Choosing operators to bound an ionization energy: 6 electrons in 6 orbitals of nitrosomethane with its N–O bond stretched to 1.95 Å

Nitrosomethane (CH₃NO, SMILES CN=O), with its N–O bond stretched from 1.21 to 1.95 Å. Bond lengths in Å: C–H5 1.09. We keep 6 electrons in 6 localized RHF/6-31G* orbitals, and freeze the other 18. Filled in the mean field: 1 = σ(C–H5), 2 = σ(N–O), 3 = p(O). Empty: 4 = p(N), 5 = σ*(N–O), 6 = σ*(C–H5).

Let a_p and b_p remove an up and a down electron from orbital p, and E_pq = a_p†a_q + b_p†b_q. Then H = Σ h_pq E_pq + ½ Σ (pq|rs) (E_pq E_rs − δ_qr E_ps) is defined by these rounded integrals, with h_pq = h_qp and (pq|rs) = (qp|rs) = (rs|pq). Any others are set to zero. That can drop small repulsion integrals. With that and the rounding, this H is only a model of the active space. Energies are in millihartree.
h11 = −2249, h22 = −2515, h33 = −2277, h44 = −2156, h55 = −2279, h66 = −1350, h12 = 21, h13 = −10, h14 = −54, h15 = 21, h16 = −101, h23 = −3, h24 = −8, h25 = 57, h26 = −14, h34 = −4, h35 = 1, h36 = 5, h45 = −1, h46 = −48, h56 = 3
(11|11) = 678, (11|22) = 261, (11|33) = 161, (11|44) = 303, (11|55) = 182, (11|66) = 628, (22|22) = 684, (22|33) = 361, (22|44) = 589, (22|55) = 449, (22|66) = 254, (33|33) = 764, (33|44) = 269, (33|55) = 663, (33|66) = 159, (44|44) = 704, (44|55) = 342, (44|66) = 290, (55|55) = 720, (55|66) = 179, (66|66) = 633
(14|14) = 19, (16|16) = 152, (23|23) = 8, (24|24) = 47, (25|25) = 111, (34|34) = 15, (35|35) = 35, (45|45) = 10, (46|46) = 6
(11|12) = −4, (11|13) = −8, (11|14) = −60, (11|15) = 14, (11|24) = 4, (11|25) = 39, (11|26) = −12, (11|34) = 16, (11|36) = 4, (11|56) = −6, (22|13) = 6, (22|14) = 46, (22|15) = −5, (22|16) = 36, (22|25) = 113, (22|26) = 21, (22|34) = 26, (22|46) = −6, (22|56) = 11, (33|12) = 5, (33|14) = 14, (33|15) = −15, (33|16) = 15, (33|25) = −131, (33|26) = 6, (33|34) = −69, (33|36) = −9, (44|12) = −4, (44|13) = 7, (44|14) = 57, (44|16) = 39, (44|25) = 135, (44|26) = 16, (44|34) = 46, (44|46) = −8, (44|56) = 10, (55|12) = 5, (55|14) = 22, (55|15) = −15, (55|16) = 19, (55|25) = −110, (55|26) = 10, (55|34) = −47, (55|36) = −7, (66|13) = −7, (66|14) = −55, (66|15) = 13, (66|16) = −17, (66|25) = 37, (66|26) = −13, (66|34) = 15, (66|36) = 5, (66|56) = −6
(12|16) = −5, (12|24) = 6, (14|16) = 4, (14|25) = 14, (14|26) = 4, (14|34) = 4, (15|25) = 5, (16|25) = 7, (16|46) = −25, (16|56) = 6, (23|24) = 9, (23|35) = −13, (23|45) = 5, (24|45) = 20, (25|26) = 6, (25|34) = 33, (25|56) = 5, (35|45) = −4

Let E₁ be the lowest energy of this finite-basis H for 6 electrons with total spin 0 (sector 1), and E₂ that for 5 electrons with total spin 1/2 (sector 2), in the same orbitals. To bound E₂ − E₁ we need both energies from both sides. ⟨H⟩ is linear in the moments γ_pq = ⟨E_pq⟩ and Γ(pq|rs) = ⟨E_pq E_rs⟩ − δ_qr γ_ps, the spin-free one- and two-electron reduced density matrices (RDMs). As H is real, we can take the state to be real, with γ_pq = γ_qp and Γ(pq|rs) = Γ(rs|pq) = Γ(qp|sr). Minimizing ⟨H⟩ over all values of the moments that meet a chosen set of necessary conditions is a semidefinite program, and gives a lower bound (the variational 2-RDM method, or bootstrap).

Our operators are the excitations E_pq, the triplet excitations M_pq = √6 b_p†a_q, the singlet pairs S_pq = b_q a_p + b_p a_q, the triplet pairs T_pq = √6 a_q a_p, the hole pairs S† and T†, and c_p = √2 a_p and c†. The square roots only clear fractions. Averaging a state over all directions of its spin leaves γ and Γ unchanged, so we always do so, for trial states too. Then γ and Γ determine the averages of our operators' products. Normal ordering gives
⟨E_pq†E_rs⟩ = δ_pr γ_qs + Γ(qp|rs)
⟨S_pq†S_rs⟩ = Γ(pr|qs) + Γ(ps|qr)
For holes, add 2δ_pq w_rs + 2δ_rs w_pq − δ_ps w_rq − δ_rq w_ps to each Γ(pq|rs), where w = δ − γ.

The N-representability conditions that we impose are:
- Sum rules, two for the number of electrons and one for the total spin: in sector 1, Σ γ_pp = 6, Σ_r Γ(pq|rr) = 5γ_pq and Σ_r Γ(pr|rq) = −γ_pq, and in sector 2, Σ γ_pp = 5, Σ_r Γ(pq|rr) = 4γ_pq and Σ Γ(pq|qp) = −4.
- Box bounds: 0 ≤ γ_pp ≤ 2, 0 ≤ Γ(pp|qq) ≤ 4, and any other γ is within ±1 and Γ within ±2.
- ⟨A†A⟩ ≥ 0 for each single operator A above.
- The square O†O has ⟨O†O⟩ ≥ 0 for every real combination O of the operators in a chosen basis, so that their moment matrix ⟨A†B⟩ is positive semidefinite. It has a block for each type of operator, and the constant 1 counts as type E. Complete blocks give the P (S, T), Q (S†, T†) and G (E, M) conditions.

This H is small enough to diagonalize, so we do that first. To make a trial state for each sector, we take the main kets of its exact lowest state, and optimize and round their amplitudes. Each trial state, which we don't normalize, gives an upper bound. In its kets, pq creates the singlet pair a_p†b_q† + a_q†b_p†, pp creates a_p†b_p†, and a lone p creates a_p†.
ψ₁ = 50|11 22 33⟩ + 44|11 22 34⟩ − 39|11 25 34⟩ − 14|11 24 35⟩ − 13|11 25 33⟩ − 6|11 22 44⟩ − 6|11 33 55⟩ − 5|11 22 55⟩ − 5|11 34 55⟩ + 4|11 44 55⟩ − 4|22 33 66⟩ − 4|22 34 66⟩ + 3|11 22 36⟩ − 3|11 25 36⟩ + 3|11 25 44⟩ − 3|11 33 44⟩ + 3|25 34 66⟩ − |11 22 46⟩ − |11 26 35⟩ + |13 22 44⟩ − |13 22 66⟩ + |13 25 66⟩ − |15 22 34⟩ + |24 35 66⟩ + |25 33 66⟩
Its energy is U₁ ≈ −8953.777, and its correlation energy, counted from its first ket, is 114. The orbitals hold 1.99, 1.55, 1.24, 0.75, 0.46 and 0.02 electrons, each rounded separately.

ψ₂ = 100|11 22 3⟩ − 47|11 25 3⟩ − 21|11 55 3⟩ − 14|11 35 2⟩ + 10|14 22 3⟩ − 8|22 66 3⟩ − 7|14 25 3⟩ − 4|11 22 4⟩ + 4|11 55 4⟩ − 4|15 22 3⟩ + 4|25 66 3⟩ − 3|11 44 3⟩ − 3|22 33 1⟩ − 2|11 25 4⟩ − 2|12 34 5⟩ + 2|16 22 3⟩ − 2|16 25 3⟩ − 2|22 44 3⟩ + 2|55 66 3⟩ − |14 55 3⟩ + |24 35 1⟩ + |25 33 1⟩ + |25 44 3⟩ + |35 66 2⟩
Its energy is U₂ ≈ −8515.982, and its correlation energy, counted from the determinant of its most occupied natural orbitals, is 88. The orbitals hold 1.95, 1.68, 1.00, 0.03, 0.32 and 0.01 electrons, each rounded separately. We also solve each sector with complete blocks beforehand, and use those bounds and the exact energies to decide when to stop.

Each sector's gap is its U minus its lower bound, a gain is a rise of that bound, and the window on E₂ − E₁ is the sum of the two gaps. We use one basis for both sectors. We start from 36 operators, and add 10 by a quick search in sector 1 that, after each solve, takes the candidate with the highest estimated gain per operator. That gives this basis:
Complete blocks: M
Block E: 1, E22, E25, E33, E34, E44, E52, E55
Block S: S11, S66
The bounds are then −9159.5 and −8810.3.

At each step we look for single operators or groups of up to three that would rule out either sector's minimizer, and shortlist them by cheap estimates that use the trial states. We try each candidate by solving both sectors again, and keep the one that narrows the window most per operator. Those that we show or work through are picked afterwards: the winner, the best for each sector alone, and a sample that favours the better ones. We give each with the lowest eigenvalue that its block would have at each sector's minimizer. It can gain only where that is negative. Choices are made before rounding, and ties or very near ties are broken arbitrarily. Gains, losses and computed bounds follow from the rounded gaps, so a very small gain or loss shows as zero. Moments, matrix entries, weights and other diagnostics are each rounded from unrounded values, so they can disagree in the last digits, or show as zero when small. Numbers are computed in floating point unless they are called proved. Proved bounds are rounded outwards, and their differences come from the printed numbers. By the minimizer we mean the optimal moments, taken near their analytic centre if they aren't unique.

The dual solution is a certificate: it writes ⟨H⟩ as the bound plus nonnegative terms, such as weighted squares. A term's slack is its value in ψ, so the slacks add up to the gap and show where the bound, or ψ, falls short. In a tight certificate, an operator's square can therefore have a large weight only if the operator nearly annihilates ψ. A certificate's split into squares isn't unique, so squares that we quote in different places can come from different splits.

Step 1. The gaps are 205.7 and 294.3. We try 25 candidates, and show 8.
Sector 1. Slack in each block or other part of the certificate, leaving out any that rounds to zero: single operators 6, E 52, M 142, S 6.
Sector 1. Terms with most slack, taking at most one from each block: the square of E33 + 0.88 E55 − 0.61 E25 − 1.62 + … with weight 195 has 35; the square of M16 − 0.52 M14 − 0.52 M34 + 0.48 M64 + … with weight 24 has 34.
Sector 1. The off-diagonal moments that lower the minimizer's energy most, relative to ψ₁, are Γ(25|33) = −0.35 (−0.63 in ψ₁; coefficient −262 in ⟨H⟩, counting every term with this moment), Γ(25|52) = −0.09 (0.33 in ψ₁; coefficient 111 in ⟨H⟩) and Γ(14|22) = −0.51 (−0.01 in ψ₁; coefficient 92 in ⟨H⟩).
Sector 2. Slack by part: single operators 7, E 112, M 143, S 32.
Sector 2. Off the diagonal, the energy is lowered most by Γ(14|22) = −1.01 (0.35 in ψ₂; coefficient 92 in ⟨H⟩), Γ(16|22) = −0.64 (0.07 in ψ₂; coefficient 72 in ⟨H⟩), Γ(33|34) = 0.37 (0.00 in ψ₂; coefficient −138 in ⟨H⟩) and Γ(11|14) = 0.58 (0.22 in ψ₂; coefficient −120 in ⟨H⟩).
The minimizer in sector 2 has Γ(14|22) = −1.01 (0.35 in ψ₂; coefficient 92 in ⟨H⟩) and Γ(14|41) = −0.79 (0.02 in ψ₂; coefficient 19 in ⟨H⟩). For A = E14, B = E25 and C = E22,
⟨A†A⟩ = γ44 + Γ(14|41) = 0
⟨A†B⟩ = Γ(14|52) = −0.72, ⟨B†B⟩ = γ55 + Γ(25|52) = 0.89
⟨A†C⟩ = Γ(14|22) = −1.01, ⟨B†C⟩ = γ25 + Γ(22|25) = −0.76, ⟨C†C⟩ = γ22 + Γ(22|22) = 1.98
So O = A + 0.6B + 0.5C has ⟨O†O⟩ = −1.5, against 0.68 in ψ₂.
add | eigenvalue in sector 1 | in sector 2 | gain in sector 1 | in sector 2
E14 | −0.70 | −1.6 | 61.5 | 135.6
E14, E41 | −1.0 | −2.3 | 64.7 | 140.9
E21 | −0.29 | −0.78 | 4.9 | 10.3
E61 | −0.29 | −0.51 | 17.8 | 29.3
S22, S25, S44 | −1.0 | −1.8 | 28.7 | 65.3
S44 | −0.49 | −0.77 | 7.8 | 24.3
S22†, S33†, S55† | −1.1 | −0.48 | 20.8 | 6.2
S23†, S35† | −0.53 | −0.13 | 18.2 | 0.9
We keep E14, which moves an electron from p(N) to σ(C–H5). Since E14 takes an electron from the nearly empty p(N), it nearly annihilates ψ₂, and its square averages to only 0.058 there. The new certificate in sector 2 has E14 in the square of E22 + 0.93 E44 + 0.39 E14 + 0.15 E25 − 2.8 + …, with weight 241, and its cross terms with E14 supply all of the coefficient 28 of Γ(14|52) in ⟨H⟩.

Step 2. The gaps are 144.2 and 158.7. We try 24 candidates, and show 9.
The minimizer in sector 1 has Γ(35|35) = −0.47 (−0.04 in ψ₁; coefficient 35 in ⟨H⟩), Γ(33|33) = 0.16 (0.49 in ψ₁), Γ(23|23) = −0.18 (0.01 in ψ₁; coefficient 8 in ⟨H⟩), γ22 = 1.39, γ33 = 1.05, γ55 = 0.73, Γ(22|22) = 0.93, Γ(25|25) = −0.35 and Γ(55|55) = 0.25. For O = S33† + 0.8 S22† + 0.6 S55†,
⟨O†O⟩ = [4 − 4γ33 + 2Γ(33|33)] + 0.64[4 − 4γ22 + 2Γ(22|22)] + 0.36[4 − 4γ55 + 2Γ(55|55)] + 3.2Γ(23|23) + 2.4Γ(35|35) + 1.92Γ(25|25) = 0.12 + 0.19 + 0.57 − 0.58 − 1.13 − 0.67 = −1.50, against 0.52 in ψ₁.
add | eigenvalue 1 | eigenvalue 2 | gain 1 | gain 2
E16 | −0.66 | −0.66 | 17.0 | 19.8
E21 | −0.067 | −0.31 | 2.4 | 7.2
E23, E35, E53 | −0.63 | −0.65 | 24.4 | 16.8
E24 | −0.19 | −0.49 | 1.1 | 4.1
E43 | −0.11 | −0.23 | 16.4 | 30.6
S14 | −0.023 | −0.073 | 0.7 | 4.0
S26 | −0.027 | −0.058 | 0.3 | 1.8
S33, S44, S55 | −0.87 | −1.1 | 19.7 | 26.2
S22†, S33†, S55† | −0.76 | −0.42 | 13.2 | 3.3
We keep E43, which moves an electron from p(O) to p(N).

Step 3. The gaps are 127.8 and 128.1. We try 26 candidates, and show 7.
Sector 1. Slack by part: single operators 8, E 27, M 91, S 2.
Sector 2. Slack by part: single operators 7, E 39, M 77, S 5.
Sector 2. Terms with most slack: the square of E44 + 0.87 E25 + 0.83 E22 − 0.82 E33 + … with weight 96 has 27; the square of M24 + 0.89 M46 − 0.71 M42 + 0.71 M35 + … with weight 6.5 has 16.
The minimizer in sector 2 has Γ(13|13) = −0.25 (0.00 in ψ₂; coefficient 0 in ⟨H⟩), Γ(11|11) = 1.15 (1.92 in ψ₂), Γ(16|16) = −0.27 (−0.16 in ψ₂; coefficient 152 in ⟨H⟩), Γ(33|33) = 0, Γ(36|36) = −0.03 and Γ(66|66) = 0.06. For O = S33 + 0.7 S66 + 0.4 S11,
⟨O†O⟩ = 2Γ(33|33) + 0.98Γ(66|66) + 0.32Γ(11|11) + 2.8Γ(36|36) + 1.6Γ(13|13) + 1.12Γ(16|16) = 0.00 + 0.06 + 0.37 − 0.08 − 0.40 − 0.30 = −0.35, against 0.45 in ψ₂.
add | eigenvalue 1 | eigenvalue 2 | gain 1 | gain 2
E16 | −0.63 | −0.66 | 15.9 | 18.7
E21 | −0.033 | −0.36 | 2.4 | 8.2
E41 | −0.021 | −0.063 | 2.5 | 4.1
E61 | −0.26 | −0.33 | 14.1 | 17.7
S33 | −0.0057 | −0.23 | 0.1 | 1.3
S33, S44, S55 | −0.73 | −1.2 | 15.4 | 23.1
S44 | −0.10 | −0.21 | 0.7 | 3.4
We keep E16, which moves an electron from σ*(C–H5) to σ(C–H5). Since E16 takes an electron from the nearly empty σ*(C–H5), it nearly annihilates ψ₂, and its square averages to only 0.016 there. The new certificate in sector 2 has E16 in the square of E22 + E44 + 0.62 E16 − 2.38 + …, with weight 54, and its cross terms with E16 supply 68 of the coefficient 72 of Γ(16|22) in ⟨H⟩.

Step 4. The gaps are 111.9 and 109.4. We try 23 candidates, and show 8.
Sector 1. Terms with most slack: the square of E33 − 0.85 E25 + 0.81 E55 − 1 + … with weight 126 has 22; the square of M24 − 0.79 M66 − 0.78 M45 − 0.69 M35 + … with weight 12 has 15.
The minimizer in sector 2 has Γ(35|35) = −0.43 (0.00 in ψ₂; coefficient 35 in ⟨H⟩), Γ(33|33) = 0 and Γ(55|55) = 0.16. For O = S33 + 0.8 S55,
⟨O†O⟩ = 2Γ(33|33) + 1.28Γ(55|55) + 3.2Γ(35|35) = 0.00 + 0.20 − 1.38 = −1.18, against 0.08 in ψ₂.
add | eigenvalue 1 | eigenvalue 2 | gain 1 | gain 2
E12 | −0.29 | −0.48 | 3.5 | 8.1
E21 | −0.062 | −0.27 | 2.5 | 6.9
E51 | −0.15 | −0.42 | 5.4 | 12.1
E62 | −0.061 | −0.048 | 2.7 | 3.4
S16 | −0.033 | −0.071 | 3.4 | 6.3
S22, S25, S44 | −0.80 | −0.84 | 25.1 | 25.0
S33, S55 | −0.45 | −0.83 | 5.6 | 12.8
S44 | −0.10 | −0.20 | 0.5 | 3.6
We keep E51, which moves an electron from σ(C–H5) to σ*(N–O).

Step 5. The gaps are 106.5 and 97.3. We try 23 candidates, and show 5.
The minimizer in sector 2 has Γ(16|16) = −0.255 (−0.16 in ψ₂; coefficient 152 in ⟨H⟩), Γ(11|11) = 1.41 (1.92 in ψ₂), Γ(16|46) = 0.034 (−0.02 in ψ₂; coefficient −50 in ⟨H⟩), Γ(11|14) = 0.27, Γ(11|44) = 0.51, Γ(14|41) = −0.06 and Γ(66|66) = 0.046. For O = S66 − 0.4 S14 + 0.3 S11,
⟨O†O⟩ = 2Γ(66|66) + 0.16[Γ(11|44) + Γ(14|41)] + 0.18Γ(11|11) − 1.6Γ(16|46) + 1.2Γ(16|16) − 0.48Γ(11|14) = 0.092 + 0.072 + 0.254 − 0.054 − 0.306 − 0.130 = −0.072, against 0.11 in ψ₂.
add | eigenvalue 1 | eigenvalue 2 | gain 1 | gain 2
S14 | −0.017 | −0.065 | 1.0 | 3.5
S22, S25, S44 | −0.78 | −0.72 | 24.1 | 20.9
S22, S33, S55 | −0.69 | −1.1 | 11.1 | 17.8
S33, S44, S55 | −0.72 | −1.1 | 16.0 | 20.7
S33, S55 | −0.45 | −0.81 | 5.9 | 13.4
We keep S22, S25 and S44. To see why S25 and S22 go together, note that S25|11 25 34⟩ = S22|11 22 34⟩ and S25|11 24 35⟩ = −0.5 S22|11 22 34⟩. In ψ₁, |11 25 34⟩, |11 24 35⟩ and |11 22 34⟩ have amplitudes −39, −14 and 44, so they cancel in S25 + 0.73 S22. Its square averages to 0.20 in ψ₁, against 0.77 for S25 alone. The new certificate in sector 1 has S22 in the square of S44 + 0.39 S25 + 0.34 S22 + 0.07 S11 + …, with weight 34, and its cross terms with S22 supply all of the coefficient 47 of Γ(24|24) in ⟨H⟩.

Step 6. The gaps are 82.4 and 76.4. We try 24 candidates, and show 9.
The minimizer in sector 1 has Γ(26|44) = −0.22 (0.00 in ψ₁; coefficient 32 in ⟨H⟩), Γ(26|55) = 0.16 (0.00 in ψ₁; coefficient 20 in ⟨H⟩), Γ(44|55) = 0.62 (0.42 in ψ₁), γ44 = 0.74, γ55 = 0.61, γ66 = 0.06, Γ(26|62) = −0.05, Γ(44|44) = 0.03 and Γ(55|55) = 0.21. For O = E26 + 0.6 E44 − 0.5 E55,
⟨O†O⟩ = [γ66 + Γ(26|62)] + 0.36[γ44 + Γ(44|44)] + 0.25[γ55 + Γ(55|55)] + 1.2Γ(26|44) − Γ(26|55) − 0.6Γ(44|55) = 0.01 + 0.28 + 0.21 − 0.26 − 0.16 − 0.37 = −0.29, against 0.15 in ψ₁.
add | eigenvalue 1 | eigenvalue 2 | gain 1 | gain 2
E12 | −0.20 | −0.23 | 2.0 | 3.8
E15 | −0.079 | −0.12 | 1.0 | 1.4
E23, E35, E53 | −0.49 | −0.48 | 18.1 | 11.6
E26 | −0.26 | −0.17 | 3.4 | 4.4
E46 | −0.10 | −0.058 | 0.8 | 0.5
E62 | −0.053 | −0.037 | 2.5 | 2.8
S33 | −0.075 | −0.53 | 2.1 | 4.3
S33, S55 | −0.53 | −1.1 | 7.8 | 18.1
S11†, S66† | −0.075 | −0.063 | 1.2 | 3.7
We keep S33 and S55. Note that S55|11 55 3⟩ = S22|11 22 3⟩. These kets have amplitudes −21 and 100 in ψ₂, so they cancel in S55 + 0.21 S22. Its square averages to 0.0041 in ψ₂, against 0.13 for S55 alone. The new certificate in sector 2 has S55 in the square of S33 + 0.66 S55 − 0.31 S25 + 0.24 S44 + 0.13 S22 + …, with weight 15, and its cross terms with S55 supply 9.2 of the coefficient 10 of Γ(45|45) in ⟨H⟩.

Step 7. The gaps are 74.6 and 58.3. We try 25 candidates, and show 11.
Sector 1. Slack by part: single operators 7, E 17, M 42, S 9.
The minimizer in sector 2 has Γ(33|34) = 0.18 (0.00 in ψ₂; coefficient −138 in ⟨H⟩), Γ(33|33) = 0.03, Γ(33|44) = 0.17 and Γ(34|43) = 0.17. For O = S33 − 0.7 S34,
⟨O†O⟩ = 2Γ(33|33) + 0.49[Γ(33|44) + Γ(34|43)] − 2.8Γ(33|34) = 0.06 + 0.17 − 0.50 = −0.27, against 0.003 in ψ₂.
add | eigenvalue 1 | eigenvalue 2 | gain 1 | gain 2
E15 | −0.071 | −0.10 | 1.0 | 1.1
E23, E53, E54 | −0.43 | −0.32 | 15.9 | 5.3
E24 | −0.14 | −0.15 | 0.7 | 0.9
E26 | −0.23 | −0.19 | 3.2 | 4.2
E46 | −0.071 | −0.088 | 0.5 | 0.8
E61 | −0.038 | −0.041 | 3.2 | 2.0
S14 | −0.078 | −0.13 | 2.6 | 4.1
S16 | −0.043 | −0.063 | 2.9 | 3.7
S34 | −0.20 | −0.32 | 4.5 | 5.6
S11†, S14† | −0.033 | −0.079 | 0.3 | 3.0
S25†, S33†, S55† | −0.42 | 0.020 | 8.3 | 0.0
We keep S34, which takes a singlet pair from p(O) and p(N). The new certificate in sector 2 has S34 in the square of S33 − 0.92 S44 − 0.65 S34 − 0.51 S66 + …, with weight 16, and its cross terms with S34 supply −40 of the coefficient −138 of Γ(33|34) in ⟨H⟩.

Step 8. The gaps are 70.1 and 52.7. We try 27 candidates, and show 8.
Sector 1. Terms with most slack: the square of E25 − 0.86 E33 + 0.69 E44 − 0.68 E55 + … with weight 112 has 11; the square of M25 + 0.62 M66 − 0.5 M44 + 0.49 M14 + … with weight 12 has 10; the square of S66 + 0.47 S55 + 0.43 S44 + 0.41 S33 + … with weight 30 has 3.1.
The minimizer in sector 1 has Γ(26|44) = −0.19 (0.00 in ψ₁; coefficient 32 in ⟨H⟩), Γ(26|55) = 0.13 (0.00 in ψ₁; coefficient 20 in ⟨H⟩), Γ(44|55) = 0.56 (0.42 in ψ₁), γ44 = 0.73, γ55 = 0.55, γ66 = 0.06, Γ(26|62) = −0.04, Γ(44|44) = 0.04 and Γ(55|55) = 0.17. For O = E26 + 0.5 E44 − 0.5 E55,
⟨O†O⟩ = [γ66 + Γ(26|62)] + 0.25[γ44 + Γ(44|44)] + 0.25[γ55 + Γ(55|55)] + Γ(26|44) − Γ(26|55) − 0.5Γ(44|55) = 0.02 + 0.19 + 0.18 − 0.19 − 0.13 − 0.28 = −0.21, against 0.10 in ψ₁.
add | eigenvalue 1 | eigenvalue 2 | gain 1 | gain 2
E12 | −0.17 | −0.24 | 1.9 | 3.8
E26 | −0.22 | −0.16 | 3.0 | 3.8
E35 | −0.069 | −0.045 | 0.4 | 0.1
E62 | −0.042 | −0.040 | 2.0 | 2.4
S16 | −0.041 | −0.064 | 2.9 | 3.5
S24, S45 | −0.28 | −0.16 | 9.7 | 3.8
S26 | −0.038 | −0.079 | 0.3 | 1.3
S36 | −0.0071 | −0.14 | 0.1 | 0.5
We keep E26, which moves an electron from σ*(C–H5) to σ(N–O).

Step 9. The gaps are 67.1 and 48.9. We try 27 candidates, and show 8.
The minimizer in sector 1 has Γ(24|45) = −0.26 (0.04 in ψ₁; coefficient 40 in ⟨H⟩), Γ(22|44) = 0.93 (1.09 in ψ₁), Γ(24|42) = −0.72, Γ(25|44) = −0.35, Γ(44|55) = 0.55 and Γ(45|54) = −0.01. For O = S24 + 0.8 S45,
⟨O†O⟩ = [Γ(22|44) + Γ(24|42)] + 0.64[Γ(44|55) + Γ(45|54)] + 1.6[Γ(24|45) + Γ(25|44)] = 0.21 + 0.35 − 0.98 = −0.42, against 0.049 in ψ₁.
add | eigenvalue 1 | eigenvalue 2 | gain 1 | gain 2
E11 | −0.024 | −0.028 | 1.2 | 1.2
E21 | −0.029 | −0.11 | 1.3 | 2.6
E23, E53 | −0.15 | −0.30 | 2.4 | 2.9
E36 | −0.065 | −0.14 | 0.4 | 1.1
E56 | −0.11 | −0.14 | 1.8 | 1.6
S16 | −0.047 | −0.062 | 2.9 | 3.2
S24, S45 | −0.27 | −0.14 | 10.3 | 3.7
S11†, S14† | −0.039 | −0.078 | 0.5 | 3.6
We keep S24 and S45.

Step 10. The gaps are 56.8 and 45.2. We try 28 candidates, and show 9.
The minimizer in sector 2 has Γ(23|35) = 0.59 (0.41 in ψ₂; coefficient −26 in ⟨H⟩), Γ(23|32) = −0.80 (−0.70 in ψ₂; coefficient 8 in ⟨H⟩), γ33 = 1.00 and Γ(35|53) = −0.29. For O = E23 − 0.7 E53,
⟨O†O⟩ = [γ33 + Γ(23|32)] + 0.49[γ33 + Γ(35|53)] − 1.4Γ(23|35) = 0.20 + 0.35 − 0.83 = −0.28, against 0.093 in ψ₂.
add | eigenvalue 1 | eigenvalue 2 | gain 1 | gain 2
E13 | −0.066 | −0.14 | 1.1 | 1.2
E15 | −0.066 | −0.10 | 1.0 | 1.2
E21 | −0.037 | −0.094 | 1.5 | 2.3
E23, E53 | −0.048 | −0.24 | 0.3 | 2.1
E36 | −0.075 | −0.12 | 0.5 | 1.1
E41 | −0.044 | −0.025 | 4.5 | 2.0
S12 | −0.032 | −0.020 | 0.9 | 0.2
S14 | −0.14 | −0.069 | 4.6 | 2.0
S16 | −0.054 | −0.048 | 3.1 | 2.7
We keep S14, which takes a singlet pair from σ(C–H5) and p(N).

Step 11. The gaps are 52.2 and 43.2. We try 26 candidates, and show 9.
Sector 1. Terms with most slack: the square of E25 + 0.79 E22 − 0.74 E33 + 0.69 E44 + … with weight 125 has 8; the square of M34 − 0.96 M22 − 0.79 M25 − 0.75 M66 + … with weight 7.1 has 5; the square of S66 + 0.5 S44 + 0.17 S11 + 0.1 S22 + … with weight 97 has 3.7.
Sector 1. Off the diagonal, the energy is lowered most by Γ(16|16) = −0.26 (−0.16 in ψ₁; coefficient 152 in ⟨H⟩), Γ(25|34) = −0.72 (−0.53 in ψ₁; coefficient 66 in ⟨H⟩), Γ(25|25) = −0.23 (−0.13 in ψ₁; coefficient 111 in ⟨H⟩) and Γ(25|55) = 0.11 (0.07 in ψ₁; coefficient −220 in ⟨H⟩).
The minimizer in sector 1 has Γ(14|42) = −0.13 (0.00 in ψ₁; coefficient 0 in ⟨H⟩), γ44 = 0.74, Γ(14|41) = −0.64 and Γ(24|42) = −0.74. For O = E24 + 0.7 E14,
⟨O†O⟩ = [γ44 + Γ(24|42)] + 0.49[γ44 + Γ(14|41)] + 1.4Γ(14|42) = 0.000 + 0.049 − 0.182 = −0.133, against 0.036 in ψ₁.
add | eigenvalue 1 | eigenvalue 2 | gain 1 | gain 2
E12 | −0.11 | −0.12 | 0.8 | 1.8
E23, E32, E53 | −0.053 | −0.26 | 0.3 | 2.5
E24 | −0.14 | −0.023 | 0.9 | 0.1
E36 | −0.085 | −0.11 | 0.6 | 1.1
E41 | −0.029 | −0.026 | 2.6 | 1.8
E61 | −0.032 | −0.024 | 2.8 | 1.5
S35 | −0.091 | −0.13 | 2.2 | 1.8
S25†, S33†, S55† | −0.22 | −0.026 | 3.3 | 0.1
T25†, T34† | −0.30 | 0.068 | 1.4 | 0.0
We keep E41, which moves an electron from σ(C–H5) to p(N).

Step 12. The gaps are 49.6 and 41.4. We try 25 candidates, and show 11.
The minimizer in sector 1 has Γ(16|61) = −0.035 (−0.005 in ψ₁; coefficient 152 in ⟨H⟩), γ46 = 0.090 (0.05 in ψ₁; coefficient −96 in ⟨H⟩), Γ(16|16) = −0.26 (−0.16 in ψ₁; coefficient 152 in ⟨H⟩), γ11 = 1.93, γ44 = 0.73, γ66 = 0.053, Γ(14|16) = 0.00, Γ(14|41) = −0.64 and Γ(14|61) = −0.060. For O = E16 − 0.3 E14 + 0.1 E61,
⟨O†O⟩ = [γ66 + Γ(16|61)] + 0.09[γ44 + Γ(14|41)] + 0.01[γ11 + Γ(16|61)] − 0.6[γ46 + Γ(14|61)] + 0.2Γ(16|16) − 0.06Γ(14|16) = 0.018 + 0.008 + 0.019 − 0.018 − 0.052 + 0.000 = −0.025, against 0.0018 in ψ₁.
add | eigenvalue 1 | eigenvalue 2 | gain 1 | gain 2
E11 | −0.021 | −0.012 | 1.5 | 1.0
E21 | −0.046 | −0.082 | 1.0 | 2.1
E23, E53, E54 | −0.20 | −0.27 | 4.3 | 4.2
E24 | −0.13 | −0.011 | 0.8 | 0.1
E56 | −0.14 | −0.13 | 2.1 | 1.3
E61 | −0.035 | −0.024 | 3.5 | 1.6
S16 | −0.029 | −0.034 | 2.6 | 2.0
S26 | −0.029 | −0.059 | 0.6 | 1.0
S36 | −0.0058 | −0.16 | 0.1 | 0.5
S46 | −0.075 | −0.030 | 0.8 | 0.1
S11†, S66† | −0.069 | −0.051 | 1.9 | 3.4
We keep E61, which moves an electron from σ(C–H5) to σ*(C–H5). Note that E16|25 34 66⟩ = E61|11 25 34⟩. These kets have amplitudes 3 and −39 in ψ₁, so they cancel in E16 + 0.077 E61. Its square averages to 0.00087 in ψ₁, against 0.014 for E16 alone. The new certificate in sector 1 has E61 in the square of E16 + 0.33 E22 + 0.12 E61 − 0.86 + …, with weight 174, and its cross terms with E61 supply 42 of the coefficient 152 of Γ(16|16) in ⟨H⟩.

Step 13. The gaps are 46.1 and 39.8. We try 27 candidates, and show 9.
The minimizer in sector 2 has Γ(12|33) = −0.23 (−0.02 in ψ₂; coefficient 10 in ⟨H⟩). For A = E33, B = E21, C = E22 and D = E51,
⟨A†A⟩ = γ33 + Γ(33|33) = 1.035
⟨A†B⟩ = Γ(12|33) = −0.232, ⟨B†B⟩ = γ11 + Γ(12|21) = 0.36
⟨A†C⟩ = Γ(22|33) = 1.689, ⟨B†C⟩ = γ12 + Γ(12|22) = −0.139, ⟨C†C⟩ = γ22 + Γ(22|22) = 2.96
⟨A†D⟩ = Γ(15|33) = −0.01, ⟨B†D⟩ = Γ(12|51) = 0.42, ⟨C†D⟩ = Γ(15|22) = −0.20, ⟨D†D⟩ = γ11 + Γ(15|51) = 1.56
So O = A + 0.6B − 0.5C − 0.2D has ⟨O†O⟩ = −0.054, against 0.17 in ψ₂.
add | eigenvalue 1 | eigenvalue 2 | gain 1 | gain 2
E12 | −0.15 | −0.13 | 1.1 | 1.7
E13 | −0.042 | −0.10 | 0.7 | 0.9
E13, E23, E53 | −0.092 | −0.34 | 1.0 | 3.5
E21 | −0.060 | −0.077 | 1.6 | 2.3
E21, E23, E53 | −0.061 | −0.28 | 1.8 | 4.0
E36 | −0.073 | −0.10 | 0.4 | 0.8
S35 | −0.083 | −0.13 | 1.9 | 1.7
S23†, S24†, S35† | −0.17 | −0.13 | 4.1 | 0.8
S25†, S33†, S55† | −0.22 | −0.020 | 2.9 | 0.0
We keep E21, which moves an electron from σ(C–H5) to σ(N–O).

Step 14. The gaps are 44.5 and 37.5. We try 28 candidates, and show 9.
Sector 2. Off the diagonal, the energy is lowered most by Γ(25|34) = −0.28 (−0.05 in ψ₂; coefficient 66 in ⟨H⟩), Γ(16|16) = −0.21 (−0.16 in ψ₂; coefficient 152 in ⟨H⟩), Γ(11|14) = 0.28 (0.22 in ψ₂; coefficient −120 in ⟨H⟩) and Γ(25|55) = 0.146 (0.117 in ψ₂; coefficient −220 in ⟨H⟩).
The minimizer in sector 2 has Γ(16|24) = 0.13 (0.00 in ψ₂; coefficient 0 in ⟨H⟩) and Γ(16|16) = −0.21 (−0.16 in ψ₂; coefficient 152 in ⟨H⟩). For A = E16, B = E61 and C = E42,
⟨A†A⟩ = γ66 + Γ(16|61) = 0.0331
⟨A†B⟩ = Γ(16|16) = −0.213, ⟨B†B⟩ = γ11 + Γ(16|61) = 1.87
⟨A†C⟩ = Γ(16|24) = 0.132, ⟨B†C⟩ = Γ(16|42) = 0.01, ⟨C†C⟩ = γ22 + Γ(24|42) = 1.58
So O = A + 0.1B − 0.08C has ⟨O†O⟩ = −0.0020, against 0.015 in ψ₂.
add | eigenvalue 1 | eigenvalue 2 | gain 1 | gain 2
E23, E53 | −0.031 | −0.23 | 0.2 | 1.7
E23, E53, E54 | −0.21 | −0.27 | 4.1 | 4.1
E24 | −0.064 | −0.017 | 0.5 | 0.4
E42 | −0.016 | −0.013 | 0.3 | 0.3
E46 | −0.067 | −0.023 | 1.0 | 0.4
S13 | −0.0052 | −0.071 | 0.0 | 0.5
S23 | −0.017 | −0.058 | 0.6 | 0.9
S35 | −0.083 | −0.11 | 1.9 | 1.6
S25†, S33†, S55† | −0.20 | −0.011 | 2.6 | 0.0
We keep S35, which takes a singlet pair from p(O) and σ*(N–O).

Step 15. The gaps are 42.6 and 35.9. We try 27 candidates, and show 7.
Sector 2. Terms with most slack: the square of E25 − 0.94 E33 − 0.68 E55 + 0.76 + … with weight 133 has 8; the square of M25 + 0.42 M46 − 0.32 M56 + 0.29 M33 + … with weight 20 has 4.0; the square of S66 + 0.5 S44 + 0.17 S11 − 0.12 S35 + … with weight 90 has 2.7.
The minimizer in sector 1 has Γ(15|51) = −0.496 (−0.45 in ψ₁; coefficient 0 in ⟨H⟩), γ15 = −0.050 (−0.015 in ψ₁; coefficient 42 in ⟨H⟩), Γ(15|33) = 0.006 (−0.015 in ψ₁; coefficient −30 in ⟨H⟩), γ33 = 1.282, γ55 = 0.496 and Γ(33|33) = 0.57. For O = E15 − 0.3 E33 + 0.4,
⟨O†O⟩ = [γ55 + Γ(15|51)] + 0.09[γ33 + Γ(33|33)] + 0.16 − 0.6Γ(15|33) + 0.8γ15 − 0.24γ33 = 0.000 + 0.167 + 0.160 − 0.004 − 0.040 − 0.308 = −0.025, against 0.019 in ψ₁.
add | eigenvalue 1 | eigenvalue 2 | gain 1 | gain 2
E13 | −0.048 | −0.067 | 0.6 | 0.4
E15 | −0.055 | −0.039 | 1.4 | 1.5
E56 | −0.10 | −0.12 | 1.5 | 1.2
E65 | −0.028 | −0.040 | 1.1 | 1.0
S23 | −0.017 | −0.062 | 0.5 | 1.2
S11†, S14† | −0.032 | −0.048 | 0.2 | 2.1
S11†, S66† | −0.035 | −0.046 | 0.2 | 2.8
We keep E15, which moves an electron from σ*(N–O) to σ(C–H5). The new certificate in sector 2 has E15 in the square of E55 + 0.93 E33 − 0.1 E25 − 0.1 E15 − 2.73 + …, with weight 240, and its cross terms with E15 supply 4.8 of the coefficient 10 of Γ(15|52) in ⟨H⟩.

Step 16. The gaps are 41.2 and 34.4. We try 29 candidates, and show 8.
Sector 1. Slack by part: single operators 2.1, E 12.0, M 19.8, S 7.3.
The minimizer in sector 2 has Γ(33|56) = 0.091 (0.00 in ψ₂; coefficient 0 in ⟨H⟩), Γ(22|56) = −0.09 (0.00 in ψ₂; coefficient 22 in ⟨H⟩), γ22 = 1.61, γ33 = 0.99, γ66 = 0.03, Γ(22|22) = 1.35, Γ(22|33) = 1.70, Γ(33|33) = 0.04 and Γ(56|65) = −0.02. For O = E56 − 0.8 E33 + 0.5 E22,
⟨O†O⟩ = [γ66 + Γ(56|65)] + 0.64[γ33 + Γ(33|33)] + 0.25[γ22 + Γ(22|22)] − 1.6Γ(33|56) + Γ(22|56) − 0.8Γ(22|33) = 0.010 + 0.659 + 0.740 − 0.146 − 0.090 − 1.360 = −0.187, against 0.084 in ψ₂.
add | eigenvalue 1 | eigenvalue 2 | gain 1 | gain 2
E11 | −0.0087 | −0.016 | 0.2 | 0.9
E13 | −0.064 | −0.040 | 0.7 | 0.4
E24, E35, E53 | −0.23 | −0.10 | 3.0 | 0.8
E31 | −0.049 | −0.039 | 0.8 | 0.7
E36 | −0.13 | −0.11 | 0.6 | 1.2
E56 | −0.11 | −0.13 | 1.5 | 1.4
E62 | −0.0041 | −0.0094 | 0.5 | 1.5
S11†, S14† | −0.026 | −0.050 | 0.1 | 2.1
We keep E56, which moves an electron from σ*(C–H5) to σ*(N–O).

Step 17. The gaps are 39.7 and 33.0. We try 27 candidates, and show 5.
The minimizer in sector 2 has Γ(22|36) = −0.13 (0.00 in ψ₂; coefficient 0 in ⟨H⟩) and Γ(33|36) = 0.07 (0.00 in ψ₂; coefficient −18 in ⟨H⟩). For A = E36, B = E33 and C = E22,
⟨A†A⟩ = γ66 + Γ(36|63) = 0.03
⟨A†B⟩ = γ36 + Γ(33|36) = 0.06, ⟨B†B⟩ = γ33 + Γ(33|33) = 1.03
⟨A†C⟩ = Γ(22|36) = −0.13, ⟨B†C⟩ = Γ(22|33) = 1.70, ⟨C†C⟩ = γ22 + Γ(22|22) = 2.96
So O = A − 0.8B + 0.5C has ⟨O†O⟩ = −0.16, against 0.079 in ψ₂.
add | eigenvalue 1 | eigenvalue 2 | gain 1 | gain 2
E24, E35 | −0.21 | −0.10 | 2.6 | 0.6
E36 | −0.16 | −0.13 | 0.8 | 1.5
E42 | −0.024 | −0.014 | 0.4 | 0.5
E63 | −0.033 | −0.034 | 0.5 | 0.9
S23 | −0.010 | −0.055 | 0.3 | 1.2
We keep E36, which moves an electron from σ*(C–H5) to p(O).

Step 18. The gaps are 38.9 and 31.5. We try 28 candidates, and show 10.
Sector 1. Off the diagonal, the energy is lowered most by Γ(25|34) = −0.72 (−0.53 in ψ₁; coefficient 66 in ⟨H⟩), Γ(25|25) = −0.24 (−0.13 in ψ₁; coefficient 111 in ⟨H⟩), Γ(16|16) = −0.21 (−0.16 in ψ₁; coefficient 152 in ⟨H⟩) and Γ(25|55) = 0.10 (0.07 in ψ₁; coefficient −220 in ⟨H⟩).
The minimizer in sector 2 has Γ(16|24) = 0.14 (0.00 in ψ₂; coefficient 0 in ⟨H⟩) and Γ(16|16) = −0.20 (−0.16 in ψ₂; coefficient 152 in ⟨H⟩). For A = E16, B = E42 and C = E61,
⟨A†A⟩ = γ66 + Γ(16|61) = 0.0287
⟨A†B⟩ = Γ(16|24) = 0.139, ⟨B†B⟩ = γ22 + Γ(24|42) = 1.59
⟨A†C⟩ = Γ(16|16) = −0.199, ⟨B†C⟩ = Γ(16|42) = 0.00, ⟨C†C⟩ = γ11 + Γ(16|61) = 1.88
So O = A − 0.1B + 0.1C has ⟨O†O⟩ = −0.0042, against 0.021 in ψ₂.
add | eigenvalue 1 | eigenvalue 2 | gain 1 | gain 2
E12 | −0.076 | −0.029 | 1.1 | 0.9
E23 | −0.0083 | −0.025 | 0.2 | 0.1
E23, E53 | −0.061 | −0.26 | 0.4 | 2.2
E24, E35 | −0.20 | −0.12 | 2.6 | 0.8
E31 | −0.048 | −0.053 | 0.8 | 0.9
E42 | −0.028 | −0.016 | 0.3 | 0.4
E62 | −0.0031 | −0.0094 | 0.4 | 1.2
S13 | −0.0060 | −0.048 | 0.1 | 0.3
S23†, S35† | −0.12 | −0.12 | 1.9 | 0.8
T25, T34 | −0.32 | −0.31 | 1.3 | 0.7
We keep E12, which moves an electron from σ(N–O) to σ(C–H5).

Step 19. The gaps are 37.8 and 30.6. We try 28 candidates, and show 10.
Sector 1. Terms with most slack: the square of E25 − 0.87 E33 − 0.67 E55 + 0.6 E22 + … with weight 130 has 6; the square of M23 + 0.83 M45 + 0.62 M24 − 0.62 M53 + … with weight 4.7 has 5; the square of S24 + 0.74 S45 − 0.32 S35 − 0.23 S66 + … with weight 46 has 2.5.
The minimizer in sector 1 has Γ(22|46) = 0.20 (0.08 in ψ₁; coefficient −12 in ⟨H⟩). For A = E46, B = E22, C = E33 and D = E25,
⟨A†A⟩ = γ66 + Γ(46|64) = 0
⟨A†B⟩ = Γ(22|46) = 0.204, ⟨B†B⟩ = γ22 + Γ(22|22) = 2.68
⟨A†C⟩ = Γ(33|46) = 0.056, ⟨B†C⟩ = Γ(22|33) = 2.06, ⟨C†C⟩ = γ33 + Γ(33|33) = 1.85
⟨A†D⟩ = Γ(25|64) = −0.06, ⟨B†D⟩ = γ25 + Γ(22|25) = −1.12, ⟨C†D⟩ = Γ(25|33) = −0.62, ⟨D†D⟩ = γ55 + Γ(25|52) = 0.85
So O = A − 0.5B + 0.4C − 0.3D has ⟨O†O⟩ = −0.092, against 0.023 in ψ₁.
add | eigenvalue 1 | eigenvalue 2 | gain 1 | gain 2
E11 | −0.011 | −0.0035 | 0.4 | 0.5
E13 | −0.077 | −0.10 | 0.7 | 0.7
E23, E53 | −0.043 | −0.27 | 0.3 | 2.4
E24, E35 | −0.20 | −0.13 | 3.1 | 0.9
E24, E35, E53 | −0.24 | −0.14 | 4.0 | 1.0
E46 | −0.083 | −0.052 | 1.3 | 0.8
E54 | −0.016 | −0.046 | 0.2 | 0.4
E62 | −0.0044 | −0.011 | 0.4 | 1.1
S23 | −0.0076 | −0.049 | 0.2 | 1.1
S56 | −0.017 | −0.047 | 0.1 | 0.1
We keep E46, which moves an electron from σ*(C–H5) to p(N). The new certificate in sector 1 has E46 in the square of E16 − 0.53 E46 + 0.11 E61 − 0.33 + …, with weight 85, and its cross terms with E46 supply −10 of the coefficient −50 of Γ(16|46) in ⟨H⟩.

Step 20. The gaps are 36.5 and 29.83. We try 26 candidates, and show 10.
The minimizer in sector 1 has Γ(35|53) = −0.47 (−0.42 in ψ₁; coefficient 35 in ⟨H⟩) and Γ(23|45) = −0.09 (−0.01 in ψ₁; coefficient 10 in ⟨H⟩). For A = S35, B = S16 and C = S24,
⟨A†A⟩ = Γ(33|55) + Γ(35|53) = 0.019
⟨A†B⟩ = Γ(13|65) + Γ(15|63) = 0.010, ⟨B†B⟩ = Γ(11|66) + Γ(16|61) = 0.005
⟨A†C⟩ = Γ(23|45) + Γ(25|43) = −0.068, ⟨B†C⟩ = Γ(12|64) + Γ(14|62) = 0.007, ⟨C†C⟩ = Γ(22|44) + Γ(24|42) = 0.24
So O = A − 0.9B + 0.3C has ⟨O†O⟩ = −0.018, against 0.050 in ψ₁.
add | eigenvalue 1 | eigenvalue 2 | gain 1 | gain 2
E23, E53 | −0.028 | −0.26 | 0.3 | 2.30
E24 | −0.074 | −0.028 | 0.7 | 0.23
E24, E35 | −0.22 | −0.13 | 2.9 | 0.88
E24, E35, E42 | −0.25 | −0.14 | 3.7 | 1.20
E32 | −0.031 | −0.0092 | 0.3 | 0.09
E45 | −0.016 | −0.013 | 0.2 | 0.17
S13 | −0.0091 | −0.084 | 0.2 | 0.62
S16 | −0.018 | −0.018 | 0.5 | 0.88
S11†, S66† | −0.018 | −0.040 | 0.1 | 2.19
T25, T34 | −0.36 | −0.30 | 1.6 | 0.65
We keep E24 and E35.

Step 21. The gaps are 33.6 and 28.95. We try 25 candidates, and show 8.
add | eigenvalue 1 | eigenvalue 2 | gain 1 | gain 2
E23, E42, E53 | −0.20 | −0.27 | 5.6 | 2.89
E23, E53 | −0.19 | −0.26 | 4.6 | 2.44
E32 | −0.0084 | −0.041 | 0.1 | 0.33
E32, E42, E45 | −0.26 | −0.057 | 7.4 | 0.86
E42, E45 | −0.15 | −0.025 | 2.9 | 0.47
E53 | −0.054 | −0.0056 | 0.9 | 0.10
E54 | −0.013 | −0.043 | 0.1 | 0.40
E62 | −0.0021 | −0.0072 | 0.2 | 0.83
We keep E23 and E53.

With 27 operators added, the gaps are 28.95 and 26.51. We stop here to keep the program small. Complete blocks would leave 14.31 and 14.18. This is what each of the earlier choices is now worth:
operators | loss in sector 1 if removed | in sector 2
E14 | 11.5 | 11.5
E43 | 14.5 | 19.6
E16 | 5.8 | 2.96
E51 | 0.43 | 0.20
S22, S25, S44 | 19.9 | 14.8
S33, S55 | 3.2 | 8.5
S34 | 1.7 | 3.5
E26 | 2.7 | 2.32
S24, S45 | 8.3 | 3.8
S14 | 2.7 | 0.73
E41 | 3.0 | 1.68
E61 | 3.0 | 1.63
E21 | 1.0 | 1.36
S35 | 1.5 | 2.51
E15 | 2.1 | 1.85
E56 | 1.7 | 1.15
E36 | 1.0 | 1.35
E12 | 1.0 | 1.03
E46 | 0.76 | 0.59
E24, E35 | 7.2 | 1.02

The sum-of-squares certificate for the conditions that we chose, rounded to rational numbers and verified in exact arithmetic, proves E₁ ≥ −8982.73. These are some of its main squares:
weight | operator | slack
506 | E33 + 0.95 E55 + 0.59 E22 − 3.08 + … | 2.5
249 | E22 + 0.75 E44 + 0.57 E25 − 1.96 + … | 4.0
40 | S24 + 0.82 S45 − 0.37 S35 + … | 1.8
32 | E44 − 0.72 E55 + 0.61 E14 + 0.54 E25 + … | 1.3
The sum E22 + E55 counts the electrons in σ(N–O) and σ*(N–O) together, and that number fluctuates much less than its parts: its variance is 0.012 in ψ₁, against 0.27 for E55 alone.

The sum-of-squares certificate for the conditions that we chose, rounded to rational numbers and verified in exact arithmetic, proves E₂ ≥ −8542.50. These are some of its main squares:
weight | operator | slack
419 | E55 + 0.93 E33 + 0.67 E22 − 2.57 + … | 2.8
213 | S66 + 0.12 S11 − 0.06 S14 + 0.05 S44 + … | 1.0
145 | E22 + 0.9 E25 + 0.77 E44 − 1.02 + … | 5.5
32 | M25 − 0.31 M34 + 0.24 M55 + 0.2 M54 + … | 1.6
The sum E22 + E55 counts the electrons in σ(N–O) and σ*(N–O) together, and that number fluctuates much less than its parts: its variance is 0.0047 in ψ₂, against 0.28 for E55 alone.

With the trial states, we have proved −8982.73 ≤ E₁ ≤ −8953.77 and −8542.50 ≤ E₂ ≤ −8515.98, and so 411.27 ≤ E₂ − E₁ ≤ 466.75. In particular, sector 1 is the lower. This holds for this rounded H, and is not a bound for the real molecule. Our earlier diagonalization gave E₂ − E₁ ≈ 437.98.